A strict-correlation bound on the ground state of four electrons hopping on 9 sites of a body-centred cubic lattice

A finite lattice model has four spin-polarized electrons, at most one per site. With coordinates in units of 1/√3, the sites are A (0,4,0), B (1,3,1), C (0,0,2), D (2,2,2), E (2,4,2), F (1,1,3), G (3,3,3), H (0,2,4), J (4,2,4). The screened pair energy 120 exp(−r/3)/r is rounded to w = 86, 71, 43, 33, 31, 24, 21, 20, 17, 11 at squared distances r² = 1, 4/3, 8/3, 11/3, 4, 16/3, 19/3, 20/3, 8, 12. A trap 4r² around D gives the rounded site energies v = A 16, B 4, C 11, D 0, E 5, F 4, G 4, H 11, J 11. With n_i counting the particles on site i, the Hamiltonian is Ĥ = T + Σ v_i n_i + W, where W is the total repulsion and T hops with amplitude −t = −15 along the bonds AB, BD, BE, CF, DF, DG, EG, FH, GJ. E₀ is its lowest eigenvalue.

Bounds are rounded outwards (lower ones down, upper ones up). Gaps come from the printed numbers.

The pair energies are
   B  C  D  E  F  G  H  J
A 86 20 31 43 21 21 20 11
B    33 86 86 43 43 33 21
C       43 20 86 21 43 17
D          71 86 86 43 43
E             33 86 31 31
F                43 86 33
G                   33 86
H                      24

Upper bounds. Without hopping, the best configuration (list of occupied sites) is ACHJ, with repulsion 20 + 20 + 11 + 43 + 17 + 24 = 135 and site energy 49, so E₀ ≤ 184. A trial vector from diagonalizing 126 states gives E₀ ≤ 155.73, with ⟨n⟩ = A 0.80, B 0.19, C 0.90, D 0.07, E 0.19, F 0.15, G 0.26, H 0.69, J 0.74 (rounding makes them total 3.99). Gaps are relative to the 28.27 that hopping gains.

Lower bounds. For any potential u, Ĥ = (T + Σ (v_i + u_i) n_i) + (W − Σ u_i n_i). The first part describes free fermions, and is at least the sum of its lowest filled levels, which are rounded down here. The second is classical, and is at least its minimum over the 126 configurations.
1. Take u = 0. The filled levels sum to −32.21 − 16.06 − 7.08 + 4.18 = −51.17. The classical minimum is 135, at ACHJ. So E₀ ≥ 83.83 (gap 254%).
2. Take u = −v, which leaves bare hopping. The filled levels sum to −35.92 − 22.59 − 15.00 + 0.00 = −73.51. The classical minimum is 135 + 49 = 184, at ACHJ. So E₀ ≥ 110.49 (gap 160%).
3. Take the mean field of the trial occupations, Σ_{j≠i} w_ij ⟨n_j⟩, rounded and shifted: u = (0, 102, 15, 115, 70, 135, 84, 34, 6). The filled levels sum to 13.27 + 13.80 + 23.79 + 42.87 = 93.73. The classical minimum is 281 − 355 = −74, at BFGH. So E₀ ≥ 19.73 (gap 481%).
4. Maximize over u, which is Kohn–Sham theory with the strictly correlated functional, and round: u = (0, 43, 10, 48, 25, 40, 36, 11, 6). The filled levels sum to 0.91 + 7.93 + 9.79 + 21.33 = 39.96. The classical minimum is 165 − 64 = 101, at ACDJ (tied with ACEJ, ACGH, AEFJ and BCHJ). So E₀ ≥ 140.96 (gap 52%).

Before u is rounded, mixtures of the free ground states and of the classical minima share one density, A 0.77, B 0.23, C 0.70, D 0.13, E 0.33, F 0.30, G 0.30, H 0.53, J 0.70 (uncertified; rounding makes them total 3.99). The gap of 14.77 has two sources: the trial vector lies 4.88 above step 4's sum of levels and 9.89 above its classical minimum. Eight of the vector's likeliest configurations are
configuration | repulsion W | Σu | W − Σu above its minimum | probability
ACHJ | 20 + 20 + 11 + 43 + 17 + 24 = 135 | 27 | 7 | 0.305
ACGH | 20 + 21 + 20 + 21 + 43 + 33 = 158 | 57 | 0 | 0.154
BCHJ | 33 + 33 + 21 + 43 + 17 + 24 = 171 | 70 | 0 | 0.101
ACEJ | 20 + 43 + 11 + 20 + 17 + 31 = 142 | 41 | 0 | 0.091
ACDJ | 20 + 31 + 11 + 43 + 17 + 43 = 165 | 64 | 0 | 0.039
ACFJ | 20 + 21 + 11 + 86 + 17 + 33 = 188 | 56 | 31 | 0.038
AEFJ | 43 + 21 + 11 + 33 + 31 + 33 = 172 | 71 | 0 | 0.033
BCGH | 33 + 43 + 33 + 21 + 43 + 33 = 206 | 100 | 5 | 0.031

Changing the hopping, with u optimized anew and each gap relative to that hopping's gain:
t | E₀ ≥, with u = 0 | E₀ ≥, best u | E₀ ≤ | gap
2 | 142.4 | 183.232 | 183.423 | 33%
5 | 130.5 | 178.25 | 180.45 | 62%
15 | 83.8 | 140.96 | 155.73 | 52%
50 | −86.7 | −19.87 | 6.47 | 15%
200 | −821.3 | −745.38 | −716.52 | 3.2%